The best order of 5 unequal ions in a linear harmonic trap

5 classical particles move on the x axis: 3 of kind A (charge q = 2, trap energy 0.5x²), 1 of kind B (charge q = 3, trap energy 0.5x²) and 1 of kind C (charge q = 9, trap energy 0.5x²). A pair at distance r adds qq′/r. Find the order in the ground state, and enclose its energy E₀.

Bounds, including the cost of other orders, are rounded outwards (lower ones down, upper ones up), and the closest rival's energy down and its slack up. Percentages come from the printed bounds.

Clusters first. Write each trap energy as kx²/2. The k total 5, so Lagrange's identity bounds the trap energy below by Σ_pairs kk′r²/10, and each pair can be minimized alone.
pair | number | energy | best r | minimum
AA | 3 | (1/10)r² + 4/r | 2.714 | 2.2104
AB | 3 | (1/10)r² + 6/r | 3.107 | 2.8965
AC | 3 | (1/10)r² + 18/r | 4.481 | 6.0249
BC | 1 | (1/10)r² + 27/r | 5.13 | 7.8948
So E₀ ≥ 41.29. The sum of a triple's three such pair energies has the minimum (certified as below) AAA 7.399 (×1), AAB 8.775 (×3), AAC 15.041 (×3), BAC 17.454 (×3). Each pair lies in 3 triples, and dividing the total by 3 gives E₀ ≥ 43.73. The 5 clusters of 4, divided by 3, give 45.53.

In a fixed order each pair energy is convex in x′ − x, so it lies above its tangent at trial positions, a constant force qq′/r². The particles then decouple. With G the net force on one from the others, minimizing kx²/2 − Gx gives E ≥ E_trial − Σ (kx − G)²/(2k) for that whole order. Take BAAAC at −3.3, −1.6, −0.3, 1.1, 4.1. For each later particle, a row gives the distance, the pair energy and the force on that particle.
B₁ | 1.7, 3.529, 2.076 | 3, 2, 0.667 | 4.4, 1.364, 0.31 | 7.4, 3.649, 0.493
A₂ | 1.3, 3.077, 2.367 | 2.7, 1.481, 0.549 | 5.7, 3.158, 0.554
A₃ | 1.4, 2.857, 2.041 | 4.4, 4.091, 0.93
A₄ | 3, 6, 2
particle | G | kx | slack
B₁ | −3.546 | −3.3 | 0.030
A₂ | −1.394 | −1.6 | 0.021
A₃ | 0.063 | −0.3 | 0.066
A₄ | 0.9 | 1.1 | 0.020
C₅ | 3.977 | 4.1 | 0.0076
The rows' pair energies sum to 10.542 + 7.716 + 6.948 + 6, and the trap adds 15.780. The minimum for BAAAC is therefore in [46.84, 46.99].

trial for BAAAC | lower | upper | gap/E₀
equal spacing 1.8 from −3.6, matched to the equilibrium | 22 | 50 | 60%
equilibrium rounded to 0.1 | 46.84 | 46.99 | 0.32%
equilibrium rounded to 0.01 | 46.96415 | 46.96502 | 0.0019%
equilibrium rounded to 0.001 | 46.964869 | 46.964899 | 6.4×10⁻⁵%
Measured from the final upper bound, the cluster bounds leave 12%, 6.9% and 3.1%.

The closest rival, ABAAC, taken at −3.3, −1.7, −0.2, 1.1, 4.1, has the unbalanced forces 0.005, −0.191, −0.057, 0.239, 0.005, so it can't go below its energy less its slack, 48.362 − 0.049 = 48.313. Certifying all 10 orders (up to reflection) at their equilibria, in interval arithmetic, took 0.01 s.
rank | order | spacings | E, at least
1 | BAAAC | 1.77, 1.31, 1.34, 2.98 | 46.964895
2 | ABAAC | 1.59, 1.52, 1.34, 2.98 | 48.35
3 | AAABC | 1.43, 1.28, 1.52, 3.20 | 48.85
4 | AABAC | 1.42, 1.46, 1.53, 2.99 | 48.91
5 | ACAAB | 2.22, 2.35, 1.32, 1.76 | 54.55
6 | AAACB | 1.41, 1.29, 2.31, 2.66 | 55.31
7 | ABACA | 1.56, 1.54, 2.36, 2.21 | 56.09
8 | AABCA | 1.40, 1.44, 2.60, 2.19 | 56.87
9 | AACAB | 1.41, 2.15, 2.21, 1.77 | 56.95
10 | AACBA | 1.40, 2.14, 2.47, 1.53 | 58.73
The first equilibrium's energy is at most 46.964896. So 46.964895 ≤ E₀ ≤ 46.964896, and the ground state is BAAAC. Any inequivalent order costs at least 1.3 more, about 2.8% of E₀.